Ground state of a quantum tree with five Dirichlet ends

The wires are AC, CD, CF, DE, EG, HI, AO, DO, GO, HO of length 1; AB, GH, EO of length 2. On each, the Hamiltonian is −d²/dx². At an end marked O, ψ = 0. At the vertices A to I, ψ is continuous and its outgoing slopes add up to zero. Bound the lowest level λ₁.

Bounds are rounded outwards (lower ones down, upper ones up), and the tabulated energies are rounded up. Gaps come from the printed bounds.

The total length is 16, and cutting AB, CF or HI would isolate a part from O, so rearrangement onto an interval with one free end gives λ₁ ≥ π²/1024 ≥ 0.00963.

The torsion function w solves −w″ = 1. Its vertex values, named after the vertices, obey Σ(own − neighbour's)/ℓ = Σℓ/2, summed over a vertex's wires, of lengths ℓ:

5A − B − 2C = 4
−A + B = 2
−2A + 6C − 2D − 2F = 3
−2C + 6D − 2E = 3
−2D + 5E − 2G = 4
−2C + 2F = 1
−2E + 5G − H = 4
−G + 5H − 2I = 4
−2H + 2I = 1

So (A, B, C, D, E, F, G, H, I) = (1171, 1815, 1376, 937, 952, 1537, 799, 803, 964)/322.

wire | ℓ | w, with x from the first end | maximum | ∫w | ∫w²
AB | 2 | 1171/322 + 2x − x²/2 | 5.6366 at B | 9.940 | 50.11
AC | 1 | 1171/322 + 183x/161 − x²/2 | 4.273 at C | 4.038 | 16.34
CD | 1 | 688/161 − 139x/161 − x²/2 | 4.273 at C | 3.675 | 13.66
CF | 1 | 688/161 + x − x²/2 | 4.773 at F | 4.607 | 21.24
DE | 1 | 937/322 + 88x/161 − x²/2 | 3.059 at x = 88/161 | 3.017 | 9.10
EG | 1 | 68/23 + 4x/161 − x²/2 | 2.957 at x = 4/161 | 2.802 | 7.87
GH | 2 | 799/322 + 162x/161 − x²/2 | 2.988 at x = 162/161 | 5.642 | 15.96
HI | 1 | 803/322 + x − x²/2 | 2.994 at I | 2.827 | 8.01
AO | 1 | 1171/322 − 505x/161 − x²/2 | 3.637 at A | 1.902 | 4.72
DO | 1 | 937/322 − 388x/161 − x²/2 | 2.910 at D | 1.538 | 3.07
EO | 2 | 68/23 − 11x/23 − x²/2 | 68/23 at E | 3.623 | 8.07
GO | 1 | 799/322 − 319x/161 − x²/2 | 2.481 at G | 1.324 | 2.27
HO | 1 | 803/322 − 321x/161 − x²/2 | 2.494 at H | 1.330 | 2.29

For a positive function, the least value of −w″/w is a lower bound (Barta), so λ₁ ≥ 1/max w ≥ 0.1774. As a trial state, w gives λ₁ ≤ ∫w/∫w² ≈ 46.27/162.7, at most 0.2844.

A bound on λ₂ comes from the trace of the Green function. Between vertices it is the inverse R of the conductance matrix, and 161R has the lower triangle

A: 117
B: 117 439
C: 73 73 146
D: 29 29 58 87
E: 14 14 28 42 98
F: 73 73 146 58 28 307
G: 6 6 12 18 42 12 87
H: 2 2 4 6 14 4 29 117
I: 2 2 4 6 14 4 29 117 278

Setting ψ = 0 at all vertices lowers no level, and reduces Σ1/λₙ by T = Σℓ(Rᵤᵤ + Rᵤᵥ + Rᵥᵥ)/3 = (1346 + 336 + 291 + 599 + 227 + 227 + 466 + 512 + 117 + 87 + 196 + 87 + 117)/483 = 1536/161. It leaves the lowest levels π²/4 and π²/4. So 1/λ₁ ≤ T + 4/π², or λ₁ ≥ 0.1005, and 1/λ₂ ≤ T + 8/π² − 1/0.2844, or λ₂ ≥ 0.146. That fails to clear 0.2844.

Grounding one more vertex (ψ = 0 there) gives a lowest level of at most λ₂. The new torsion function peaks at 2.932 for A, 3.836 for B, 7/2 for C, 14/3 for D, 73/14 for E, 4.502 for F, 5.466 for G, 5.594 for H and 5.615 for I. With A grounded it has B = 2, C = 469/234, D = 235/117, E = 295/117, F = 293/117, G = 179/78, H = 569/234, I = 343/117 and peaks at I, so Barta gives λ₂ ≥ 0.341.

With more digits, the energy of w is 46.265/162.72 ≈ 0.2843, and its variance is 16/162.72 − 0.2843² ≈ 0.0175. Temple's bound is 0.2843 − 0.0175/(0.341 − 0.2843), which leaves nothing. Each further step solves −v″ = w and replaces w by v. The table gives its energy and variance, and Temple's bound both with λ₂ ≥ 0.341 and with λ₂ ≥ 0.442, which an exact count of levels proves.

step | upper | variance | lower, with 0.341 | with 0.442 | smaller gap/upper | time so far
1 | 0.2844 | 0.0175 | no bound | 0.1733 | 39% | <1 ms
2 | 0.2607 | 0.00223 | 0.2329 | 0.2483 | 4.8% | 2 ms
3 | 0.25271 | 0.000736 | 0.2443 | 0.2488 | 1.5% | 4 ms
4 | 0.2501 | 0.00024 | 0.2474 | 0.2488 | 0.52% | 6 ms

With the bound on λ₂ at 1.77 times the last energy, this converges slowly. On a wire of length ℓ, a solution of energy k² is fixed by its end values, which allows an exact count. The number of levels below k² is Σ⌊kℓ/π⌋ plus the number of negative Gaussian pivots of the vertex matrix with diagonal Σ cot kℓ and off-diagonals −1/sin kℓ.

Here every kℓ is below π, so only the pivots count.

k | pivots, A to I | count
0.4988 | 4.32, 0.317, 3.45, 4.24, 3.29, 0.071, 0.754, 2.44, 0.043 | 0
0.4989 | 4.32, 0.317, 3.45, 4.24, 3.29, 0.070, 0.712, 2.33, −0.043 | 1

The count alone gives 0.248801 ≤ λ₁ ≤ 0.248902.